An exciton in a spherical nanocrystal with an ionized acceptor

An electron (1) and a hole (2) have the mass ratio m₂/m₁ = 3. In excitonic units, without image forces, H = −0.375∇₁² − 0.125∇₂² + 1/r₁ − 1/r₂ − 1/r₁₂, in the continuum ball r < 0.25, with ψ = 0 at its wall. Enclose E, the lowest L = 0 level.

Bounds are rounded outwards (lower ones, floors and orbital energies down, and upper ones and Ritz values up). Gaps and differences come from the printed numbers.

With T₁ and T₂ the kinetic terms, 0.1T₁ + 0.005T₂ − 1/r₁₂ is hydrogen-like with 1/μ = 0.07625, so it's at least −μ/2 ≥ −6.6. The rest, with 0.9T₁ and 0.995T₂, has independent particles. Their orbitals, bounded by local energies and named as in hydrogen, put floors under the first levels. The last column is an estimate from above, from the largest basis below.
level | orbitals | their energies | floor | Ritz value
1 | 1s 1s | 62.8, 9.3 | 65.5 | 70.9
2 | 1s 2s | 62.8, 65.8 | 122.0 | 128.1
3 | 2p 2p | 116.4, 32.6 | 142.4 | 153.8
4 | 1s 3s | 62.8, 162.5 | 218.7 | 225.1
5 | 2p 3p | 116.4, 109.2 | 219.0 | 231.2
Given a floor ρ under level 2, Temple's inequality is E ≥ ⟨H⟩ − variance/(ρ − ⟨H⟩) for ⟨H⟩ < ρ. Lehmann's method optimizes it, and can use any later floor that exceeds the previous level's Ritz value, as at levels 2, 3 and 4.

Let x₁, x₂ and x₁₂ be the distances in units of the radius. Trial functions are (1 − x₁)(1 − x₂) times a polynomial Q in them.
Q = 1 has, in the unit ball, ⟨−½∇₁²⟩ = 5, ⟨−½∇₂²⟩ = 5, ⟨1/x₁⟩ = 5/2, ⟨1/x₂⟩ = 5/2 and ⟨1/x₁₂⟩ = 25/14. In H these count 12, 4, 4, −4 and −4 times. So ⟨H⟩ ≈ 60.00 + 20.00 + 10.00 − 10.00 − 7.14, and E ≤ 72.9. With variance 1108, Temple subtracts 1108/49.14: E ≥ 50.3, which is weaker than level 1's floor.
Q = 4 + x₁ − x₂ − x₁₂ has ⟨−½∇₁²⟩ = 153285/30566, ⟨−½∇₂²⟩ = 157311/30566, ⟨1/x₁⟩ = 37252/15283, ⟨1/x₂⟩ = 41860/15283 and ⟨1/x₁₂⟩ = 29632/15283. So ⟨H⟩ ≈ 60.179 + 20.586 + 9.750 − 10.956 − 7.756, and E ≤ 71.9. With variance 742.5, Temple subtracts 742.5/50.20: E ≥ 57.0, which is weaker than level 1's floor.
Q = 27 + 36x₁ − 3x₂ − 8x₁₂ − 27x₁² − 5x₁x₂ − 11x₂² − 2x₁x₁₂ + 4x₂x₁₂ + 2x₁₂² has ⟨−½∇₁²⟩ ≈ 4.94838, ⟨−½∇₂²⟩ ≈ 5.15578, ⟨1/x₁⟩ ≈ 2.38952, ⟨1/x₂⟩ ≈ 2.76429 and ⟨1/x₁₂⟩ ≈ 1.90364. So ⟨H⟩ ≈ 59.38 + 20.62 + 9.56 − 11.06 − 7.61, and E ≤ 70.9. With variance 19.47, Temple subtracts 19.47/51.11: E ≥ 70.5.

All Q up to a given degree, with gaps relative to ⟨1/r₁₂⟩ ≈ 7.61:
degree | functions | level whose floor is used | Lehmann lower | Ritz upper | relative gap | seconds, given the integrals
0 | 1 | 2 | 50 | 72.9 | 3.0 | 0.007
1 | 4 | 2 | 59 | 71.78 | 1.7 | 0.01
2 | 10 | 4 | 70.799 | 70.889 | 0.012 | 0.02
3 | 20 | 4 | 70.861 | 70.8760 | 0.0020 | 0.01
4 | 35 | 4 | 70.87438 | 70.874633 | 3.3e-5 | 0.02
5 | 56 | 4 | 70.874581 | 70.8746098 | 3.8e-6 | 0.02
7 | 120 | 4 | 70.8746061 | 70.87460809 | 2.6e-7 | 0.03
9 | 220 | 4 | 70.87460770 | 70.87460802 | 4.2e-8 | 0.07
The first of these printed bounds to beat the floor 65.5 is at degree 2.

At degree 5, keeping only some powers of x₁₂, with the best Ritz value standing for E:
powers | functions | Lehmann | Ritz | E − Lehmann | Ritz − E
0 only | 21 | 70.64 | 70.99 | 0.23 | 0.12
0, 2, 4 | 34 | 70.788 | 70.888 | 0.087 | 0.013
0, 1 | 36 | 70.866 | 70.8776 | 0.0086 | 0.0030

The best function's kinetic energies are 59.37 and 20.59, and the central charge contributes 9.552 and −11.03 (uncertified). As the radius varies:
radius | lower | upper
0.15 | 206.507 | 206.508
0.2 | 113.515 | 113.516
0.25 | 70.874 | 70.875
0.3 | 47.925 | 47.926